Which solvable potential comes closest to a Woods–Saxon well?

In the continuum in three dimensions, H = −21∇² + V(r), in MeV and fm, with V(r) = −50/(1 + e^((r − 7)/0.8)). With n radial nodes, bound the levels (n = 1, ℓ = 0), (n = 0, ℓ = 2), (n = 1, ℓ = 1) and (n = 2, ℓ = 0) by pointwise comparison with solvable potentials. Errors, in brackets, are relative to the binding energy.

Bounds are rounded outwards (lower ones down, upper ones up). Errors and the gap come from the printed numbers.

Let U be V plus the centrifugal term. If U − W ≥ c everywhere, min–max puts each level above c plus W's level, and U − W ≤ c puts it below. Each c is proved in interval arithmetic, for rounded parameters. Only some of the forms tried are listed. On each side the last is the best, leaving aside any that barely improves on a simpler one. Errors are measured from the middle of the node count's interval.

For n = 1, ℓ = 0, U = −50/(1 + e^((r − 7)/0.8)), and a validated node count gives −32.02 < E < −32.01.
- The Coulomb form, W = 21[s(s − 1)/r² − b/r], has the level 21[−b²/(2n + 2s)²]. With s = 1 and b = 1.86: W = −39.06/r and U − W ≥ −39.27, tightest at r ≈ 4.3. Adding 21[−(1.86/4)²] ≈ −4.54 gives E ≥ −43.9 (37%).
- The Pöschl–Teller form, W = 21[α²s(s − 1)/sinh²(αr) − α²b(b + 1) sech²(αr)], has the level 21[−α²(b − s − 2n)²] if b > s + 2n. With α = 0.095, s = 1 and b = 16.9: W = −57.33320775 sech²(0.095r) and U − W ≥ −0.12, tightest at r ≈ 4.9 and ∞. Adding 21[−(0.095·13.9)²] ≈ −36.62 gives E ≥ −36.8 (15%).
- From below, the search found no gain from moving s away from 1 in the Coulomb form.
- The oscillator form, W = 21[s(s − 1)/r² + b²r²], has the level 21[b(4n + 2s + 1)]. With s = 1 and b = 0.17: W = 0.6069r² and U − W ≤ −49.9, tightest at r ≈ 0 and 8.1. Adding 21[0.17·7] ≈ 24.99 gives E ≤ −24.9 (22%).
- Pseudoharmonic, with s = 1.22 and b = 0.178: W = 5.6364/r² + 0.665364r² and U − W ≤ −53.8, tightest at r ≈ 1.7 and 8.0. Adding 21[0.178·7.44] ≈ 27.81 gives E ≤ −25.9 (19%).
- The trigonometric Rosen–Morse form, W = 21[s(s − 1)α²/sin²(αr) − bα cot(αr)], has the level 21[−b²/(2n + 2s)² + α²(n + s)²] inside a wall at π/α. With α = 0.41, s = 1.38 and b = 0.527: W = 1.85118444/sin²(0.41r) − 4.53747 cot(0.41r) and U − W ≤ −48.99, tightest at r ≈ 1.7 and 6.2. Adding 21[0.9758² − (0.527/4.76)²] ≈ 19.74 gives E ≤ −29.2 (8.8%).
The gap is 24%. This is how far the two best curves lie from U:
r | 0.68 | 1.5 | 4.6 | 6 | 7.2
probability inside r | 2% | 16% | 51% | 85% | 98%
Pöschl–Teller, below | 7.23 | 6.36 | 0.13 | 3.36 | 15.33
trigonometric Rosen–Morse, above | 9.58 | 0.10 | 2.17 | 0.13 | 48.67

For n = 0, ℓ = 2, U = −50/(1 + e^((r − 7)/0.8)) + 126/r², and a validated node count gives −33.782 < E < −33.781.
- Coulomb, with s = 3 and b = 3.77: W = 126/r² − 79.17/r and U − W ≥ −30.51, tightest at r ≈ 4.8. Adding 21[−(3.77/6)²] ≈ −8.291 gives E ≥ −38.9 (15%).
- Pöschl–Teller, with α = 0.098, s = 3 and b = 16.4: W = 1.210104/sinh²(0.098r) − 57.55254624 sech²(0.098r) and U − W ≥ −0.16, tightest at r ≈ 4.9 and ∞. Adding 21[−(0.098·13.4)²] ≈ −36.21 gives E ≥ −36.4 (7.8%).
- The Morse form, W = 21[α²b²(e^(−2α(r − s)) − 2e^(−α(r − s)))], has the level 21[−α²(b − n − ½)²] if b > n + ½, on the whole line, which only lowers it. With α = 0.24, s = 4.31 and b = 5.88: W = 41.82119424[e^(−0.48(r − 4.31)) − 2e^(−0.24(r − 4.31))] and U − W ≥ −0.33, tightest at r ≈ 2.3 and 5.1. Adding 21[−(0.24·5.38)²] ≈ −35.01 gives E ≥ −35.4 (4.8%).
- Kratzer, with s = 12.6 and b = 66.6: W = 3069.36/r² − 1398.6/r and U − W ≤ 117.73, tightest at r ≈ 4.3 and 8.1. Adding 21[−(66.6/25.2)²] ≈ −146.68 gives E ≤ −28.9 (14%).
- Pseudoharmonic, with s = 4.71 and b = 0.224: W = 366.9561/r² + 1.053696r² and U − W ≤ −80.74, tightest at r ≈ 4.1 and 7.4. Adding 21[0.224·10.42] ≈ 49.02 gives E ≤ −31.7 (6.2%).
- Trigonometric Rosen–Morse, with α = 0.35, s = 3.16 and b = 0.0000353: W = 17.558856/sin²(0.35r) − 0.000259455 cot(0.35r) and U − W ≤ −58.923, tightest at r ≈ 3.4 and 6.0. Adding 21[1.106² − (0.0000353/6.32)²] ≈ 25.688 gives E ≤ −33.23 (1.6%).

For n = 1, ℓ = 1, U = −50/(1 + e^((r − 7)/0.8)) + 42/r², and a validated node count gives −24.68 < E < −24.67.
- Coulomb, with s = 2 and b = 3.78: W = 42/r² − 79.38/r and U − W ≥ −30.46, tightest at r ≈ 4.8. Adding 21[−(3.78/6)²] ≈ −8.33 gives E ≥ −38.8 (57%).
- Pöschl–Teller, with α = 0.11, s = 2 and b = 15: W = 0.5082/sinh²(0.11r) − 60.984 sech²(0.11r) and U − W ≥ −0.39, tightest at r ≈ 5.1 and ∞. Adding 21[−(0.11·11)²] ≈ −30.75 gives E ≥ −31.2 (26%).
- Morse, with α = 0.25, s = 3.42 and b = 6.16: W = 49.8036[e^(−0.5(r − 3.42)) − 2e^(−0.25(r − 3.42))] and U − W ≥ −0.39, tightest at r ≈ 1.5, 5.4 and ∞. Adding 21[−(0.25·4.66)²] ≈ −28.50 gives E ≥ −28.9 (17%).
- Oscillator, with s = 2 and b = 0.17: W = 42/r² + 0.6069r² and U − W ≤ −49.9, tightest at r ≈ 0 and 8.1. Adding 21[0.17·9] ≈ 32.13 gives E ≤ −17.7 (28%).
- Pseudoharmonic, with s = 2.55 and b = 0.192: W = 83.0025/r² + 0.774144r² and U − W ≤ −61.03, tightest at r ≈ 2.7 and 7.8. Adding 21[0.192·10.1] ≈ 40.72 gives E ≤ −20.3 (18%).
- Trigonometric Rosen–Morse, with α = 0.36, s = 2.33 and b = 0.67: W = 8.43396624/sin²(0.36r) − 5.0652 cot(0.36r) and U − W ≤ −52.77, tightest at r ≈ 2.4 and 6.4. Adding 21[1.1988² − (0.67/6.66)²] ≈ 29.97 gives E ≤ −22.8 (7.6%).

For n = 2, ℓ = 0, U = −50/(1 + e^((r − 7)/0.8)), and a validated node count gives −16.01 < E < −16.00.
- Pöschl–Teller, with α = 0.12, s = 1 and b = 14.2: W = −65.270016 sech²(0.12r) and U − W ≥ −0.03, tightest at r ≈ 5.3 and ∞. Adding 21[−(0.12·9.2)²] ≈ −25.60 gives E ≥ −25.7 (61%).
- Trigonometric Rosen–Morse, with α = 0.36, s = 1.57 and b = 1.16: W = 2.43555984/sin²(0.36r) − 8.7696 cot(0.36r) and U − W ≤ −44.4, tightest at r ≈ 1.4 and 7.0. Adding 21[1.2852² − (1.16/7.14)²] ≈ 34.13 gives E ≤ −10.2 (36%).
- Oscillator, with s = 1 and b = 0.17: W = 0.6069r² and U − W ≤ −49.9, tightest at r ≈ 0 and 8.1. Adding 21[0.17·11] ≈ 39.27 gives E ≤ −10.6 (34%).
- Pseudoharmonic, with s = 1.1 and b = 0.175: W = 2.31/r² + 0.643125r² and U − W ≤ −52.31, tightest at r ≈ 1.4 and 8.1. Adding 21[0.175·11.2] ≈ 41.16 gives E ≤ −11.1 (31%).

By these comparisons, the step from (n = 0, ℓ = 2) up to (n = 1, ℓ = 0) is between −3.6 and 6.2, which leaves their order open.